Effective mass along ∇z from the ground state's density, in a body-centred tetragonal lattice with space group I4cm

In the infinite continuum, H = −∇² + (∇²√ρ)/√ρ has ground state √ρ, where

ρ = 1 − 0.25 C₁ − 0.4 C₂
C₁ = sin 2z
C₂ = sin 2x sin y cos z − sin x sin 2y cos z

The coordinates are the phases of the reciprocal basis vectors, in which ∇² = ∂x² + ∂y² + 1.5∂z². For small k along ∇z the lowest band is φ|k|². Bound φ = m/m*, which is also a mean-field condensate's superfluid fraction at this density.

Bounds are rounded outwards (lower ones down, upper ones up). Percentages come from the printed numbers.

For periodic u, the state √ρ exp(iκ(z + u)) has energy κ²J, where J = ⟨ρ|∇(z + u)|²⟩ is a mean over the cell. The best u is exact to order κ², so φ = min J/1.5. Subdividing the cell proves 0.24 ≤ ρ ≤ 1.76, so φ ≥ 0.24. By Cauchy–Schwarz, any conserved current also gives a lower bound. A uniform one gives φ ≥ 1/⟨1/ρ⟩ ≥ 0.91, and straight streamlines (Leggett) the mean of each line's harmonic mean, φ ≥ 0.91. At fixed z, ρ averages to 1 − 0.25 sin 2z, so the best u(z) gives the harmonic mean of that, φ ≤ 0.969.

Any u has a residual r = ∇·ρ∇(z + u), and correcting it would lower J by exactly ⟨r (−∇·ρ∇)⁻¹ r⟩. Replacing ρ there by its extremes puts the minimum between J − R/0.24 and J − R/1.76, where R = ⟨r (−∇²)⁻¹ r⟩. These twelve waves are needed, with −∇²f = tf:

wave | t | mean square
f₁ = cos 2z | 6 | 1/2
f₂ = sin 2x sin y sin z − sin x sin 2y sin z | 6.5 | 1/4
f₃ = sin 2z | 6 | 1/2
f₄ = sin 2x sin y cos z − sin x sin 2y cos z | 6.5 | 1/4
f₅ = cos x cos y sin 2z | 8 | 1/8
f₆ = cos 2x sin 2z + cos 2y sin 2z | 10 | 1/2
f₇ = cos 3x cos y sin 2z + cos x cos 3y sin 2z | 16 | 1/4
f₈ = sin 2x sin y cos 3z − sin x sin 2y cos 3z | 18.5 | 1/4
f₉ = cos 4x sin 2z + cos 4y sin 2z | 22 | 1/2
f₁₀ = cos 3x cos 3y sin 2z | 24 | 1/8
f₁₁ = sin 4z | 24 | 1/2
f₁₂ = cos 4x cos 2y sin 2z + cos 2x cos 4y sin 2z | 26 | 1/4

∇z·∇C₁ = 3 f₁ and ∇z·∇C₂ = −1.5 f₂. So u = 0 has r = −0.75 f₁ + 0.6 f₂ and R = 0.75²×(1/2)/6 + 0.6²×(1/4)/6.5 ≈ 0.06072, giving 0.831 ≤ φ ≤ 0.977, which gains nothing from below. Next vary u in f₁ and f₂.

−∇·(C₁∇f₁) = 6 f₁₁
−∇·(C₂∇f₁) = (3/2) f₄ + (9/2) f₈
−∇·(C₁∇f₂) = (7/4) f₄ − (19/4) f₈
−∇·(C₂∇f₂) = (3/4) f₃ − f₅ − (5/8) f₆ + 2 f₇ − (11/8) f₉ − 3 f₁₀ + (13/8) f₁₂

With coefficients c₁ and c₂, J = 1.5 + 0.75 c₁ − 0.3 c₂ + 3 c₁² + 1.625 c₂². Near its minimum, u = −0.12 f₁ + 0.09 f₂ has J ≈ 1.43936 and
r = −0.03 f₁ + 0.015 f₂ + 0.027 f₃ − 0.032625 f₄ − 0.036 f₅ − 0.0225 f₆ + 0.072 f₇ − 0.322875 f₈ − 0.0495 f₉ − 0.108 f₁₀ − 0.18 f₁₁ + 0.0585 f₁₂.
Then R ≈ 0.002545 (its largest parts being 55% from f₈, 27% from f₁₁ and 3.2% from f₇), so 0.9525 ≤ φ ≤ 0.9587. The best u has the symmetry of ∇z·∇ρ, and all such waves up to a cutoff give:

symmetrized waves in u | J/1.5 ≤ | φ ≥ | φ ≤ | width/(1 − φ) | time
6 with t ≤ 6.5 | 0.9595 | 0.9523 | 0.9585 | 15% | 1 ms
16 with t ≤ 14.5 | 0.9595 | 0.9524 | 0.9585 | 14% | 1 ms
40 with t ≤ 26.5 | 0.95761 | 0.95708 | 0.95754 | 1.1% | 2 ms
90 with t ≤ 50.5 | 0.957469 | 0.957374 | 0.957456 | 0.19% | 3 ms
202 with t ≤ 88 | 0.9574410 | 0.9574345 | 0.9574401 | 0.013% | 6 ms
453 with t ≤ 154 | 0.95743883 | 0.95743852 | 0.95743879 | 0.00063% | 17 ms

So 1.04445319 ≤ m*/m ≤ 1.04445349. Second order in ρ − 1 gives 1 − 0.06072/1.5, which is provably too high, by about 4.9% of 1 − φ. Along ∇x, φ lies in [0.9837, 0.9838], so that direction is lighter.

Changing the modulation gives:

ρ | second order | certified φ
1 − 0.125 C₁ − 0.2 C₂ | 0.9899 | [0.9897, 0.9898]
1 − 0.4 C₂ | 0.9908 | [0.9905, 0.9906]
1 − 0.25 C₁ | 0.9688 | [0.9682, 0.9683]